A wire network of five cells at flux 1/10 per square

· 1 · ·
2 2 3 4
5 2 3 ·

Equal digits mark the unit squares of one cell, and thin wires follow the cells' outlines. With f = 1/10 flux quanta per square, bound the lowest eigenvalue λ of (−i d/ds − a)², where a is the vector potential along a wire and junctions are Kirchhoff. In a superconductor, λ sets the Little–Parks shift of Tc.

Bounds are rounded outwards (lower ones down, upper ones up). Percentages come from the printed bounds.

From the picture's lower left corner, the junctions are at A(1, 2), B(2, 2), C(3, 2), D(0, 1), E(3, 1), F(1, 0), G(2, 0). A ring of length P whose flux is δ from an integer costs at least (2πδ/P)². Share out each wire's kinetic energy among rings:

cells enclosed | wires | P | flux | level | share | share×level ≥
1 | AB AB′ | 4 | 1/10 | π²/400 | 2/5 | 0.0098
4 | CE CE′ | 4 | 1/10 | π²/400 | 2/5 | 0.0098
5 | DF DF′ | 4 | 1/10 | π²/400 | 2/5 | 0.0098
2, 3 | AB AD BC CE DF EG FG | 10 | 1/2 | π²/100 | 2/5 | 0.0394
3, 4 | BC BG CE′ EG | 8 | 3/10 | 9π²/1600 | 3/5 | 0.0333
1, 2, 5 | AB′ AD BG DF′ FG | 10 | 1/2 | π²/100 | 2/5 | 0.0394

No wire's shares may exceed 1 in all, and each wire collects share×level from every ring through it. The phase θ is for later.

wire | cells beside it | ℓ | θ = 2πf∫x dy | share used | cost per probability
AB | 1, 2 | 1 | 0 | 4/5 | 0.0098 + 0.0394 = 0.0492
AB′ | 1 | 3 | −π/5 | 4/5 | 0.0098 + 0.0394 = 0.0492
AD | 2 | 2 | 0 | 4/5 | 0.0394 + 0.0394 = 0.0788
BC | 3 | 1 | 0 | 1 | 0.0394 + 0.0333 = 0.0727
BG | 2, 3 | 2 | −4π/5 | 1 | 0.0333 + 0.0394 = 0.0727
CE | 3, 4 | 1 | −3π/5 | 4/5 | 0.0098 + 0.0394 = 0.0492
CE′ | 4 | 3 | −4π/5 | 1 | 0.0098 + 0.0333 = 0.0431
DF | 2, 5 | 2 | −π/5 | 4/5 | 0.0098 + 0.0394 = 0.0492
DF′ | 5 | 2 | 0 | 4/5 | 0.0098 + 0.0394 = 0.0492
EG | 3 | 2 | −3π/5 | 1 | 0.0394 + 0.0333 = 0.0727
FG | 2 | 1 | 0 | 4/5 | 0.0394 + 0.0394 = 0.0788

The cheapest wire bounds the whole, so λ ≥ 0.0431, set by CE′. From above, London's trial state has constant modulus. If its phase winds (0, 0, 0, 0, 0) times around the cells, its loop currents 2πj obey Kirchhoff's equations, with lengths as resistances and winding − flux as the source:

4j₁ − j₂ = −1/10
−j₁ + 8j₂ − 2j₃ − 2j₅ = −3/10
−2j₂ + 6j₃ − j₄ = −1/5
−j₃ + 4j₄ = −1/10
−2j₂ + 4j₅ = −1/10

Thus j ≈ (−0.04372, −0.07487, −0.06517, −0.04129, −0.06243), and Σj×(right side) ≈ 0.05024. Times 4π², over the total length 20, this gives λ ≤ 0.09917. The windings (0, 1, 0, 0, 0) give the next-lowest value, 0.1297.

Solving on each wire gives an exact count. The levels below k² number Σ⌊kℓ/π⌋ plus the negative pivots of the Hermitian matrix with diagonal Σ cot kℓ and off-diagonals −Σexp(iθ)/sin kℓ.

Here every kℓ is below π, so only the pivots count.

k | pivots, A to G | count
0.3001 | 5.49, 5.06, 5.00, 3.21, 1.24, 1.96, 0.0041 | 0
0.3002 | 5.48, 5.06, 4.99, 3.21, 1.23, 1.95, −0.0011 | 1

The count gives 0.090060 ≤ λ ≤ 0.090121. The rings reach 48% of that upper bound, and London's exceeds it by 10%.

The three methods at this and other fields:

flux f | rings' bound, best shares | λ | London's bound | windings
1/12 | 0.0387 | 0.0663 to 0.0664 | 0.0689 | (0, 0, 0, 0, 0)
1/10 | 0.0444 | 0.090060 to 0.090121 | 0.0992 | (0, 0, 0, 0, 0)
1/6 | 0.0560 | 0.101 to 0.102 | 0.109 | (0, 1, 0, 0, 0)
1/4 | 0.0686 | 0.148 to 0.149 | 0.174 | (0, 1, 1, 0, 0)
1/3 | 0.0571 | 0.184 to 0.185 | 0.195 | (0, 1, 1, 0, 0)
5/12 | 0.0556 | 0.249 to 0.250 | 0.328 | (0, 2, 1, 0, 0)
1/2 | 0.121 | 0.259 to 0.260 | 0.378 | (0, 2, 1, 0, 0)